Effective mass along ∇x from the ground state's density, in a face-centred cubic lattice with space group Fm3̄

In the infinite continuum, H = −∇² + (∇²√ρ)/√ρ has ground state √ρ, where

ρ = 1 + 0.3 C₁ + 0.15 C₂
C₁ = cos 3x cos y cos z + cyclic
C₂ = cos(4x + 2y) + cos(4x − 2y) + cyclic

For small k along ∇x the lowest band is φ|k|². Bound φ = m/m*, which is also a mean-field condensate's superfluid fraction at this density. “+ cyclic” adds the two images, under x → y → z → x, of all the terms before it in its sum.

Bounds and percentage ranges are rounded outwards (lower limits down, upper ones up). Percentages come from the printed numbers.

For periodic u, the state √ρ exp(iκ(x + u)) has energy κ²J, where J = ⟨ρ|∇(x + u)|²⟩ is a mean over the cell. The best u is exact to order κ², so φ = min J. Subdivision and a term-by-term estimate prove 0.09 ≤ ρ ≤ 2.8, so φ ≥ 0.09. By Cauchy–Schwarz, any conserved current also gives a lower bound. A uniform one gives φ ≥ 1/⟨1/ρ⟩ ≥ 0.87, and straight streamlines (Leggett) the mean of each line's harmonic mean, φ ≥ 0.91. At fixed x, ρ averages to 1, so no u(x) improves on φ ≤ 1.

Any u has a residual r = ∇·ρ∇(x + u), and correcting it would lower J by exactly ⟨r (−∇·ρ∇)⁻¹ r⟩. Replacing ρ there by its extremes puts the minimum between J − R/0.09 and J − R/2.8, where R = ⟨r (−∇²)⁻¹ r⟩. These 39 waves are needed, with −∇²f = tf:

wave | t | mean square
f₁ = sin 3x cos y cos z | 11 | 1/8
f₂ = sin x cos 3y cos z | 11 | 1/8
f₃ = sin x cos y cos 3z | 11 | 1/8
f₄ = sin 4x cos 2y | 20 | 1/4
f₅ = sin 2x cos 4z | 20 | 1/4
f₆ = sin x cos y cos z | 3 | 1/8
f₇ = sin 2x cos 2y | 8 | 1/4
f₈ = sin 2x cos 2z | 8 | 1/4
f₉ = sin 2x cos 2y cos 2z | 12 | 1/8
f₁₀ = sin 3x cos 3y cos z | 19 | 1/8
f₁₁ = sin 3x cos y cos 3z | 19 | 1/8
f₁₂ = sin 4x cos 2z | 20 | 1/4
f₁₃ = sin 2x cos 4y | 20 | 1/4
f₁₄ = sin 4x cos 2y cos 2z | 24 | 1/8
f₁₅ = sin 2x cos 4y cos 2z | 24 | 1/8
f₁₆ = sin 2x cos 2y cos 4z | 24 | 1/8
f₁₇ = sin 5x cos y cos z | 27 | 1/8
f₁₈ = sin 3x cos 3y cos 3z | 27 | 1/8
f₁₉ = sin x cos y cos 5z | 27 | 1/8
f₂₀ = sin 4x cos 4y | 32 | 1/4
f₂₁ = sin 4x cos 4z | 32 | 1/4
f₂₂ = sin 5x cos y cos 3z | 35 | 1/8
f₂₃ = sin 3x cos 5y cos z | 35 | 1/8
f₂₄ = sin 6x | 36 | 1/2
f₂₅ = sin 4x cos 4y cos 2z | 36 | 1/8
f₂₆ = sin 4x cos 2y cos 4z | 36 | 1/8
f₂₇ = sin 6x cos 2y | 40 | 1/4
f₂₈ = sin 6x cos 2z | 40 | 1/4
f₂₉ = sin 5x cos 3y cos 3z | 43 | 1/8
f₃₀ = sin 3x cos 5y cos 3z | 43 | 1/8
f₃₁ = sin 6x cos 2y cos 2z | 44 | 1/8
f₃₂ = sin 7x cos y cos z | 51 | 1/8
f₃₃ = sin 5x cos 5y cos z | 51 | 1/8
f₃₄ = sin 5x cos y cos 5z | 51 | 1/8
f₃₅ = sin 6x cos 2y cos 4z | 56 | 1/8
f₃₆ = sin 4x cos 6y cos 2z | 56 | 1/8
f₃₇ = sin 7x cos 3y cos z | 59 | 1/8
f₃₈ = sin 8x | 64 | 1/2
f₃₉ = sin 8x cos 4y | 80 | 1/4

∇x·∇C₁ = −3 f₁ − f₂ − f₃ and ∇x·∇C₂ = −8 f₄ − 4 f₅. So u = 0 has r = −0.9 f₁ − 0.3 f₂ − 0.3 f₃ − 1.2 f₄ − 0.6 f₅ and R = 0.9²×(1/8)/11 + 0.3²×(1/8)/11 + 0.3²×(1/8)/11 + 1.2²×(1/4)/20 + 0.6²×(1/4)/20 ≈ 0.03375, giving 0.625 ≤ φ ≤ 0.988, which gains nothing from below. Next vary u in f₁ and f₄.

−∇·(C₁∇f₁) = (5/4) f₄ + (5/4) f₅ + (1/2) f₇ + (1/2) f₈ + (3/2) f₉ + (5/4) f₁₂ + (5/4) f₁₃ + 3 f₁₄ + (3/2) f₁₅ + (3/2) f₁₆ + 2 f₂₀ + 2 f₂₁ + (9/4) f₂₄ + (9/4) f₂₅ + (9/4) f₂₆ + (5/2) f₂₇ + (5/2) f₂₈ + (11/4) f₃₁
−∇·(C₂∇f₁) = −(1/2) f₂ + (1/2) f₃ + (3/2) f₆ + (5/2) f₁₀ + (9/2) f₁₈ + (9/2) f₁₉ + (13/2) f₂₂ + (13/2) f₂₃ + (17/2) f₃₀ + (21/2) f₃₂ + (21/2) f₃₄ + (25/2) f₃₇
−∇·(C₁∇f₄) = (5/2) f₁ + (5/2) f₂ + (3/2) f₆ + (7/2) f₁₁ + (9/2) f₁₇ + (9/2) f₁₈ + (11/2) f₂₂ + (11/2) f₂₃ + (13/2) f₂₉ + (15/2) f₃₂ + (15/2) f₃₃ + (17/2) f₃₇
−∇·(C₂∇f₄) = 12 f₁₄ + 12 f₁₆ + 28 f₃₅ + 28 f₃₆ + 16 f₃₈ + 20 f₃₉

With coefficients c₁ and c₄, J = 1 + 0.225 c₁ + 0.6 c₄ + 1.375 c₁² + 0.1875 c₁c₄ + 5 c₄². Near its minimum, u = −0.078 f₁ − 0.059 f₄ has J ≈ 0.9737 and
r = 0.00225 f₁ − 0.2616 f₂ − 0.29415 f₃ + 0.00925 f₄ − 0.57075 f₅ + 0.0441 f₆ + 0.0117 f₇ + 0.0117 f₈ + 0.0351 f₉ + 0.02925 f₁₀ + 0.06195 f₁₁ + 0.02925 f₁₂ + 0.02925 f₁₃ + 0.1764 f₁₄ + 0.0351 f₁₅ + 0.1413 f₁₆ + 0.07965 f₁₇ + 0.1323 f₁₈ + 0.05265 f₁₉ + 0.0468 f₂₀ + 0.0468 f₂₁ + 0.1734 f₂₂ + 0.1734 f₂₃ + 0.05265 f₂₄ + 0.05265 f₂₅ + 0.05265 f₂₆ + 0.0585 f₂₇ + 0.0585 f₂₈ + 0.11505 f₂₉ + 0.09945 f₃₀ + 0.06435 f₃₁ + 0.2556 f₃₂ + 0.13275 f₃₃ + 0.12285 f₃₄ + 0.2478 f₃₅ + 0.2478 f₃₆ + 0.2967 f₃₇ + 0.1416 f₃₈ + 0.177 f₃₉.
Then R ≈ 0.00777 (its largest parts being 52% from f₅, 13% from f₃ and 10% from f₂), so 0.887 ≤ φ ≤ 0.971. The best u has the symmetry of ∇x·∇ρ, and all such waves up to a cutoff give:

symmetrized waves in u | J ≤ | φ ≥ | φ ≤ | width/(1 − φ) | time
16 with t ≤ 20 | 0.968 | 0.942 | 0.967 | 72% | 24 ms
39 with t ≤ 40 | 0.967 | 0.952 | 0.967 | 43% | 17 ms
87 with t ≤ 72 | 0.9656 | 0.9622 | 0.9655 | 9.5% | 2 ms
193 with t ≤ 123 | 0.96525 | 0.96475 | 0.96524 | 1.4% | 14 ms
421 with t ≤ 211 | 0.965193 | 0.965141 | 0.965192 | 0.15% | 0.1 s

So 1.036063 ≤ m*/m ≤ 1.036119. Second order in ρ − 1 gives 1 − 0.03375, which is provably too high, by 3.0% to 3.2% of 1 − φ.

Changing the modulation gives:

ρ | second order | certified φ
1 + 0.15 C₁ + 0.075 C₂ | 0.9916 | [0.9915, 0.9916]
1 − 0.15 C₁ − 0.075 C₂ | 0.9916 | [0.9910, 0.9911]
1 + 0.15 C₂ | 0.9775 | [0.9764, 0.9765]
1 + 0.3 C₁ | 0.9888 | [0.9882, 0.9883]